What does it cost to align the spins of Bk²⁸⁺?

The berkelium ion Bk²⁸⁺ has 69 electrons and a fixed nucleus, with H = Σᵢ(−½∇ᵢ² − 97/rᵢ) + W (continuum, nonrelativistic, atomic units), where W sums 1/rᵢⱼ over 2346 pairs. Bound the lowest energy E(S) at total spin S = 1/2, 11/2, 21/2, 31/2, 41/2, 53/2, 59/2, 67/2 and 69/2, and compare it with the ground state's, E₀.

Bounds, including those on the percentage cost of full polarization, are rounded outwards (lower ones down, upper ones up). Gaps and percentages come from the printed numbers.

The Hartree–Fock determinant [Xe] 4f¹⁴ 5d ²D gives E₀ ≤ −28783. A multiplet of spin S or more has a component with 69/2 + S electrons up and 69/2 − S down, which fill levels separately. Without W, shell n holds n² of each at −4704.5/n²:

S | up, by shell | down, by shell | Σ 1/(2n²) | E(S) ≥
1/2 | 1 + 4 + 9 + 16 + 5 | 1 + 4 + 9 + 16 + 4 | 209/50 | −39330
11/2 | 1 + 4 + 9 + 16 + 10 | 1 + 4 + 9 + 15 | 667/160 | −39224
21/2 | 1 + 4 + 9 + 16 + 15 | 1 + 4 + 9 + 10 | 329/80 | −38695
31/2 | 1 + 4 + 9 + 16 + 20 | 1 + 4 + 9 + 5 | 649/160 | −38166
41/2 | 1 + 4 + 9 + 16 + 25 | 1 + 4 + 9 | 4 | −37636
53/2 | 1 + 4 + 9 + 16 + 25 + 6 | 1 + 4 + 3 | 15/4 | −35284
59/2 | 1 + 4 + 9 + 16 + 25 + 9 | 1 + 4 | 29/8 | −34108
67/2 | 1 + 4 + 9 + 16 + 25 + 13 | 1 | 229/72 | −29926
69/2 | 1 + 4 + 9 + 16 + 25 + 14 | 0 | 97/36 | −25353

This already excludes S = 69/2 for the ground state. Smearing the 69 electrons to Gaussians of width s lowers their repulsion, and their difference from a screening charge (charges q shaped like exp(−r²/a²)) has a positive Coulomb energy. Dropping that square gives Onsager's inequality W ≥ Σᵢu(rᵢ) − D, with u(r) = maxₛ[Σq erf(r/√(a² + s²))/r − 1/(√(2π)s)] and D = ΣΣqq′/√(π(a² + a′²)). That leaves independent electrons, whose lowest levels we add up. In −½∇² − 97/r + u with no condition on the spin, (q, a) = (3.2, 0.02), (12.3, 0.069), (29.6, 0.2), (23.5, 0.43) gives D ≤ 9031.93 and, per electron, the lower bounds 1s² −4182.08, 2s² −763.33, 2p⁶ −742.70, 3s² −219.46, 3p⁶ −208.91, 3d¹⁰ −188.73, 4s² −78.49, 4p⁶ −73.40, 4d¹⁰ −63.75, 4f¹⁴ −50.32, 5s² −36.85, 5p⁶ −34.60, 5d −30.45, so E₀ ≥ −20177.81 − 9031.93 ≥ −29210.

Refitting the screening for each S, and taking a determinant of that spin, brackets each excitation energy:

S | determinant | E(S) ≤ | E(S) ≥ | E(S) − E₀
1/2 | [Xe] 4f¹⁴ 5d | −28783 | −29210 | 0 to 427
11/2 | [Kr] 4d¹⁰ 4f¹³ 5s 5p³ 5d⁵ 5f | −28743 | −29166 | 0 to 467
21/2 | [Kr] 4d¹⁰ 4f⁸ 5s 5p³ 5d⁵ 5f⁶ | −28618 | −29028 | 0 to 592
31/2 | [Kr] 4d⁶ 4f⁷ 5s 5p³ 5d⁵ 5f⁷ 5g³ 6s | −28405 | −28800 | 0 to 805
41/2 | [Ar] 3d¹⁰ 4s 4p³ 4d⁵ 4f⁷ 5s 5p³ 5d⁵ 5f⁷ 5g⁹ | −28122 | −28498 | 285 to 1088
53/2 | [Ne] 3s² 3p⁵ 3d⁵ 4s 4p³ 4d⁵ 4f⁷ 5s 5p³ 5d⁵ 5f⁷ 5g⁹ 6s 6p³ 6d² | −26961 | −27293 | 1490 to 2249
59/2 | [Ne] 3s 3p³ 3d⁵ 4s 4p³ 4d⁵ 4f⁷ 5s 5p³ 5d⁵ 5f⁷ 5g⁹ 6s 6p³ 6d⁵ | −26284 | −26589 | 2194 to 2926
67/2 | 1s² 2s 2p³ 3s 3p³ 3d⁵ 4s 4p³ 4d⁵ 4f⁷ 5s 5p³ 5d⁵ 5f⁷ 5g⁹ 6s 6p³ 6d⁵ 6f⁴ | −23079 | −23317 | 5466 to 6131
69/2 | 1s 2s 2p³ 3s 3p³ 3d⁵ 4s 4p³ 4d⁵ 4f⁷ 5s 5p³ 5d⁵ 5f⁷ 5g⁹ 6s 6p³ 6d⁵ 6f⁵ | −18791 | −18992 | 9791 to 10419

Here are the certificates for four of these rows. For S = 31/2, (q, a) = (2.9, 0.019), (10.7, 0.064), (24.7, 0.17), (30.3, 0.49) and D ≤ 8278.90 (the unrounded sum of self-energies near 177, 714, 1432, 747 and cross terms near 524, 473, 202, 1642, 740, 1628). For S = 41/2, (q, a) = (2.3, 0.017), (8.9, 0.055), (23.4, 0.15), (34.1, 0.48) and D ≤ 8079.31 (the unrounded sum of self-energies near 124, 575, 1456, 966 and cross terms near 401, 402, 184, 1471, 709, 1790). For S = 59/2, (q, a) = (2.6, 0.018), (10.1, 0.061), (20.3, 0.2), (35.2, 0.54) and D ≤ 6752.80 (the unrounded sum of self-energies near 150, 667, 822, 915 and cross terms near 466, 297, 191, 1106, 738, 1400). For S = 69/2, (q, a) = (2.8, 0.03), (10.9, 0.1), (26.4, 0.28), (28.6, 0.65) and D ≤ 5668.98 (the unrounded sum of self-energies near 104, 474, 993, 502 and cross terms near 330, 296, 139, 1092, 535, 1204). Lower bounds on the filled levels:

subshell | S = 31/2 | S = 41/2 | S = 59/2 | S = 69/2
1s | 1↑ 1↓ −4199.33 | 1↑ 1↓ −4205.31 | 1↑ 1↓ −4256.49 | 1↑ −4367.34
2s | 1↑ 1↓ −779.68 | 1↑ 1↓ −785.11 | 1↑ 1↓ −829.78 | 1↑ −885.97
2p | 3↑ 3↓ −759.31 | 3↑ 3↓ −764.87 | 3↑ 3↓ −811.18 | 3↑ −875.67
3s | 1↑ 1↓ −233.91 | 1↑ 1↓ −238.18 | 1↑ −267.37 | 1↑ −290.94
3p | 3↑ 3↓ −223.55 | 3↑ 3↓ −227.96 | 3↑ −258.58 | 3↑ −284.60
3d | 5↑ 5↓ −203.80 | 5↑ 5↓ −208.50 | 5↑ −242.63 | 5↑ −272.09
4s | 1↑ 1↓ −88.06 | 1↑ −90.37 | 1↑ −104.34 | 1↑ −114.18
4p | 3↑ 3↓ −83.08 | 3↑ −85.46 | 3↑ −99.89 | 3↑ −110.48
4d | 5↑ 1↓ −73.75 | 5↑ −76.28 | 5↑ −91.79 | 5↑ −103.25
4f | 7↑ −61.16 | 7↑ −64.01 | 7↑ −81.45 | 7↑ −92.88
5s | 1↑ −40.49 | 1↑ −41.12 | 1↑ −47.22 | 1↑ −51.33
5p | 3↑ −38.16 | 3↑ −38.80 | 3↑ −44.95 | 3↑ −49.26
5d | 5↑ −33.89 | 5↑ −34.53 | 5↑ −40.81 | 5↑ −45.25
5f | 7↑ −28.39 | 7↑ −29.02 | 7↑ −35.42 | 7↑ −39.53
5g | 3↑ −22.72 | 9↑ −23.28 | 9↑ −28.93 | 9↑ −32.33
6s | 1↑ −23.00 | empty | 1↑ −25.71 | 1↑ −27.22
6p | empty | empty | 3↑ −24.57 | 3↑ −26.13
6d | empty | empty | 5↑ −22.51 | 5↑ −24.04
6f | empty | empty | empty | 5↑ −21.16

So E(31/2) ≥ −20520.53 − 8278.90 ≥ −28800, E(41/2) ≥ −20418.23 − 8079.31 ≥ −28498, E(59/2) ≥ −19835.39 − 6752.80 ≥ −26589 and E(69/2) ≥ −13322.19 − 5668.98 ≥ −18992. As −28498 > −28783, every ground state of Bk²⁸⁺ has S ≤ 39/2. S = 31/2 is not excluded: its determinant is 378 above the best one, but its gap is 395. Between neighbouring rows the bounds prove E(41/2) < E(53/2), E(53/2) < E(59/2), E(59/2) < E(67/2) and E(67/2) < E(69/2).

Each gap, split by evaluating the steps in the determinant, against its exchange energy X (uncertified):

S | gap | smearing loss | dropped square | the rest | X | gap/X
1/2 | 427 | 186 | 238 | 3 | 441 | 0.97
11/2 | 423 | 184 | 236 | 3 | 441 | 0.96
21/2 | 410 | 178 | 229 | 3 | 435 | 0.94
31/2 | 395 | 170 | 221 | 4 | 429 | 0.92
41/2 | 376 | 161 | 212 | 3 | 432 | 0.87
53/2 | 332 | 140 | 189 | 3 | 407 | 0.82
59/2 | 305 | 127 | 176 | 2 | 403 | 0.76
67/2 | 238 | 95 | 140 | 3 | 373 | 0.64
69/2 | 201 | 74 | 124 | 3 | 348 | 0.58

From S = 1/2 to 69/2 the antiparallel pairs, which no Fermi hole keeps apart, go from 1190 to 0, and the smearing loss from 42% to 21% of X. Full polarization costs between 34.0% and 35.7% of the total binding energy.